Density-matrix bounds for nitrosyl fluoride (FNO) as the N–O bond stretches, (6e, 5o)

The model geometry is Cs, with these bond lengths in Å: N–F 1.45; N–O 1.14. Angle: O–N–F 111°. From there N–O is set to r = 1.14, 1.4, 1.7, 1.9, 2.3 and 2.8 Å, the pieces moving rigidly. At each point H is the Coulomb Hamiltonian of 6 electrons in the 5 natural orbitals of a ¹A′ CASSCF/cc-pVDZ solution, with 9 inner orbitals (8 a′, 1 a″) kept full. This finite model is defined by its integrals in double precision, and its lower bounds say nothing about the continuum.

Orbitals at 1.14 Å (Cs labels; main atomic weights):
1 (a′): nonbonding; N 2s 55%, N 2p 22%
2 (a′): σ(N–O); O 2p 54%, N 2p 40%
3 (a″): π(N–O); O 2p 59%, N 2p 40%
4 (a″): π*(N–O); N 2p 56%, O 2p 40%
5 (a′): σ*(N–O); N 2p 34%, O 2p 29%, N 2s 16%

E(r) is H's lowest singlet eigenvalue, in millihartree (mEh) from −228.633 hartree. The correlation energy will mean its depth below the restricted Hartree–Fock solution of H that is reached from Φ, the closed-shell determinant of these orbitals with most weight in that state. How do the lower bounds hold up along this path, and do MP2 or coupled cluster fall below them?

Energy bounds are rounded outwards (lower ones down, upper ones up), and MP2, CCSD and CCSD(T) energies towards E. The bounds' gaps, and the percentages that follow, come from the printed numbers.

⟨H⟩ is linear in the one- and two-electron density matrices (the moments), so its minimum under conditions that every state obeys is a lower bound, here certified in interval arithmetic. The minimizing moments are called the optimum. With annihilators a, occupations n = a†a and their total N, ⟨B†B⟩ ≥ 0 for any linear combination B of monomials aa (D), a†a† (Q) or a†a (G). For aaa (T1) or a†aa (T2), the three-electron terms cancel in ⟨B†B + BB†⟩ ≥ 0. The moments are spin-invariant, and obey the sum rules ⟨X(N − 6)⟩ = ⟨XS_z⟩ = 0 for X = 1 or a†a.

Full CI gives the trial state Ψ (¹A′), which is numerically exact, so the gaps below are the lower bounds' own slack.
r | natural occupations | weight of Φ | correlation energy | E ≤
1.14 Å | 1.99 1.98 1.93 0.08 0.02 | 0.95 | 91.9 | −92.363
1.4 Å | 1.99 1.94 1.83 0.18 0.06 | 0.89 | 149 | −39.213
1.7 Å | 2.00 1.83 1.59 0.41 0.17 | 0.73 | 213 | 38.052
1.9 Å | 2.00 1.67 1.37 0.63 0.33 | 0.57 | 218 | 64.414
2.3 Å | 2.00 1.33 1.11 0.89 0.67 | 0.33 | 222 | 77.266
2.8 Å | 2.00 1.13 1.03 0.97 0.87 | 0.23 | 229 | 78.621

Lower bounds, with each gap as a share of the correlation energy:
r | DQ | DQG | DQG+T1 | DQG+T1+T2
1.14 Å | −285.8 (210%) | −95.14 (3.0%) | −93.770 (1.5%) | −92.448 (0.092%)
1.4 Å | −416 (253%) | −46.75 (5.1%) | −43.47 (2.9%) | −39.992 (0.52%)
1.7 Å | −562 (282%) | 25.76 (5.8%) | 32.12 (2.8%) | 36.211 (0.86%)
1.9 Å | −647 (326%) | 57.06 (3.4%) | 60.65 (1.7%) | 63.082 (0.61%)
2.3 Å | −766 (380%) | 73.62 (1.6%) | 76.772 (0.22%) | 77.117 (0.067%)
2.8 Å | −853 (407%) | 77.882 (0.32%) | 78.594 (0.012%) | 78.616 (0.0022%)
mean seconds | 0.02 | 0.03 | 0.04 | 0.1

Next is the DQG optimum, uncertified. An eigenvalue is the least value of a condition's mean square over B with coefficients of norm 1 (– if above −10⁻⁵).
r | DQG gap | largest difference from Ψ's occupations | T1 eigenvalue | T2 eigenvalue | gap closed by T1
1.14 Å | 2.777 | 0.0059 | −0.0020 | −0.0037 | 49%
1.4 Å | 7.537 | 0.016 | −0.0077 | −0.015 | 44%
1.7 Å | 12.292 | 0.031 | −0.024 | −0.041 | 52%
1.9 Å | 7.354 | 0.073 | −0.021 | −0.038 | 49%
2.3 Å | 3.646 | 0.044 | −0.059 | −0.10 | 86%
2.8 Å | 0.739 | 0.031 | −0.073 | −0.12 | 96%

At 1.14 Å, Ψ has the leading weights |22200⟩ 0.950, |22020⟩ 0.030, |21111⟩ 0.012 (digits are occupations of that point's natural orbitals, in order). The DQG optimum violates T2, for example on orbitals 2 [σ(N–O)], 3 [π(N–O)] and 5 [σ*(N–O)]. Take B₁ = a†₃↓a₃↑a₂↑ and B₂ = a†₅↓a₅↑a₂↑ (braces are anticommutators).
rounded mean of | Ψ | DQG
{B₁†, B₁} = n₂↑n₃↑(1−n₃↓) + (1−n₂↑)(1−n₃↑)n₃↓ = n₃↓ + n₂↑n₃↑ − n₂↑n₃↓ − n₃↑n₃↓ | 0.0039 | 0.0029
{B₂†, B₂} = n₂↑n₅↑(1−n₅↓) + (1−n₂↑)(1−n₅↑)n₅↓ | 0.0007 | 0.0004
{B₁†, B₂} = [n₂↑ + (1−n₂↑)]a†₃↑a†₅↓a₅↑a₃↓ = a†₃↑a†₅↓a₅↑a₃↓ | 0.0015 | 0.0016
In the last column the cross term's size exceeds the Cauchy–Schwarz limit √(0.0029×0.0004) = 0.0011. For B = B₁ − 2B₂, ⟨B†B + BB†⟩ = 0.0029 + 4×0.0004 − 4×0.0016 = −0.0019, against 0.0007 in Ψ. Alone, this 2×2 block gives E ≥ −95.09, closing 1.8% of the gap.

That optimum also violates T1, for example on orbitals 1 [nonbonding], 2 [σ(N–O)], 3 [π(N–O)], 4 [π*(N–O)] and 5 [σ*(N–O)]. Take B₁ = a₄↓a₄↑a₂↑, B₂ = a₅↑a₄↑a₃↓ and B₃ = a₅↑a₂↑a₁↓.
rounded mean of | Ψ | DQG
{B₁†, B₁} = n₂↑n₄↑n₄↓ + (1−n₂↑)(1−n₄↑)(1−n₄↓) = 1 − n₂↑ − n₄↑ − n₄↓ + n₂↑n₄↑ + n₂↑n₄↓ + n₄↑n₄↓ | 0.0367 | 0.0409
{B₂†, B₂} = n₃↓n₄↑n₅↑ + (1−n₃↓)(1−n₄↑)(1−n₅↑) | 0.0039 | 0.0032
{B₃†, B₃} = n₁↓n₂↑n₅↑ + (1−n₁↓)(1−n₂↑)(1−n₅↑) | 0.0006 | 0.0001
{B₁†, B₂} = [n₄↑ + (1−n₄↑)]a†₂↑a†₄↓a₅↑a₃↓ = a†₂↑a†₄↓a₅↑a₃↓ | 0.0103 | 0.0112
{B₁†, B₃} = −[n₂↑ + (1−n₂↑)]a†₄↑a†₄↓a₅↑a₁↓ = −a†₄↑a†₄↓a₅↑a₁↓ | −0.0001 | 0.0001
{B₂†, B₃} = [n₅↑ + (1−n₅↑)]a†₃↓a†₄↑a₂↑a₁↓ = a†₃↓a†₄↑a₂↑a₁↓ | 0.0000 | 0.0008
For B = B₁ − 3B₂ + 3B₃, the last column gives ⟨B†B + BB†⟩ = 0.0409 + 9×0.0032 + 9×0.0001 − 6×0.0112 + 6×0.0001 − 18×0.0008 = −0.0104, against 0.0148 in Ψ. Alone, this 3×3 block gains next to nothing.

At 1.7 Å, where the DQG gap is largest in mEh, Ψ has the leading weights |22200⟩ 0.734, |22020⟩ 0.155, |21111⟩ 0.045. The DQG optimum violates T2, for example on orbitals 2 [σ(N–O)], 3 [π(N–O)], 4 [π*(N–O)] and 5 [σ*(N–O)]. Take B₁ = a†₂↓a₄↑a₃↑ and B₂ = a†₄↓a₅↑a₄↑.
rounded mean of | Ψ | DQG
{B₁†, B₁} = (1−n₂↓)n₃↑n₄↑ + n₂↓(1−n₃↑)(1−n₄↑) = n₂↓ − n₂↓n₃↑ − n₂↓n₄↑ + n₃↑n₄↑ | 0.001 | −0.001
{B₂†, B₂} = n₄↑(1−n₄↓)n₅↑ + (1−n₄↑)n₄↓(1−n₅↑) | 0.001 | −0.003
{B₁†, B₂} = −[n₄↑ + (1−n₄↑)]a†₃↑a†₄↓a₅↑a₂↓ = −a†₃↑a†₄↓a₅↑a₂↓ | 0.001 | 0.011
The last column's −0.003 for B₂ is already impossible, and the cross term makes it worse. For B = B₁ − B₂, ⟨B†B + BB†⟩ = −0.001 − 0.003 − 2×0.011 = −0.026, against 0.000 in Ψ. Alone, this 2×2 block gives E ≥ 27.55, closing 15% of the gap.

That optimum also violates T1, for example on orbitals 2 [σ(N–O)], 3 [π(N–O)], 4 [π*(N–O)] and 5 [σ*(N–O)]. Take B₁ = a₅↑a₂↓a₂↑ and B₂ = a₄↓a₃↑a₂↑.
rounded mean of | Ψ | DQG
{B₁†, B₁} = n₂↑n₂↓n₅↑ + (1−n₂↑)(1−n₂↓)(1−n₅↑) = 1 − n₂↑ − n₂↓ − n₅↑ + n₂↑n₂↓ + n₂↑n₅↑ + n₂↓n₅↑ | 0.002 | 0.000
{B₂†, B₂} = n₂↑n₃↑n₄↓ + (1−n₂↑)(1−n₃↑)(1−n₄↓) | 0.002 | −0.002
{B₁†, B₂} = [n₂↑ + (1−n₂↑)]a†₂↓a†₅↑a₄↓a₃↑ = a†₂↓a†₅↑a₄↓a₃↑ | −0.001 | −0.011
The last column's −0.002 for B₂ is already impossible, and the cross term makes it worse. For B = B₁ + B₂, ⟨B†B + BB†⟩ = 0.000 − 0.002 − 2×0.011 = −0.024, against 0.002 in Ψ. Alone, this 2×2 block gives E ≥ 27.37, closing 13% of the gap.

At 2.8 Å, Ψ has the leading weights |21111⟩ 0.238, |22200⟩ 0.233, |22020⟩ 0.214. The DQG optimum violates T1, for example on orbitals 2 [σ(N–O)], 3 [π(N–O)], 4 [π*(N–O)] and 5 [σ*(N–O)]. Take B₁ = a₄↓a₄↑a₂↑ and B₂ = a₅↓a₄↑a₃↑.
rounded mean of | Ψ | DQG
{B₁†, B₁} = n₂↑n₄↑n₄↓ + (1−n₂↑)(1−n₄↑)(1−n₄↓) = 1 − n₂↑ − n₄↑ − n₄↓ + n₂↑n₄↑ + n₂↑n₄↓ + n₄↑n₄↓ | 0.376 | 0.494
{B₂†, B₂} = n₃↑n₄↑n₅↓ + (1−n₃↑)(1−n₄↑)(1−n₅↓) | 0.159 | 0.003
{B₁†, B₂} = [n₄↑ + (1−n₄↑)]a†₂↑a†₄↓a₅↓a₃↑ = a†₂↑a†₄↓a₅↓a₃↑ | 0.244 | 0.166
In the last column the cross term's size exceeds the Cauchy–Schwarz limit √(0.494×0.003) = 0.038. For B = B₁ − 2B₂, ⟨B†B + BB†⟩ = 0.494 + 4×0.003 − 4×0.166 = −0.158, against 0.036 in Ψ. Alone, this 2×2 block gives E ≥ 78.171, closing 39% of the gap.

MP2, CCSD (iterated from the CISD amplitudes) and CCSD(T) are floating-point values for the same H, on the restricted Hartree–Fock solution that Φ relaxes to. A value below a lower bound is marked with the first rung that shows it. A – means that the method was not run, the reference being too poor, or did not converge. Unmarked values lie above E.
r | HOMO–LUMO gap (hartree) | MP2 | CCSD | CCSD(T)
1.14 Å | 0.86 | −76.5 | −91.65 | −91.94
1.4 Å | 0.59 | −21.2 | −35.8 | −37.0
1.7 Å | 0.47 | 177.4 | 55.4 | 8.1 < DQG
1.9 Å | 0.49 | 261.5 | 75.8 | −18.2 < DQG
2.3 Å | 0.54 | 290.9 | – | –
2.8 Å | 0.51 | 300.2 | – | –
CCSD(T) is below this H's exact energy at 1.7 Å and 1.9 Å, at 1.9 Å by at least 63.082 − (−18.2) = 81.282 mEh (37% of the correlation energy).

One point's lower bound and another's upper bound enclose E(2.8 Å) − E(1.14 Å), which the trial energies put at 170.984.
conditions | at least | at most | width over that
DQG | 77.882 − (−92.363) = 170.245 | 78.621 − (−95.14) = 173.761 | 2.1%
DQG+T1 | 78.594 − (−92.363) = 170.957 | 78.621 − (−93.770) = 172.391 | 0.84%
DQG+T1+T2 | 78.616 − (−92.363) = 170.979 | 78.621 − (−92.448) = 171.069 | 0.053%
DQG proves that 1.14 Å is the lowest of these points in this orbital space, whereas DQ cannot rule out 1.4 Å, 1.7 Å, 1.9 Å, 2.3 Å or 2.8 Å.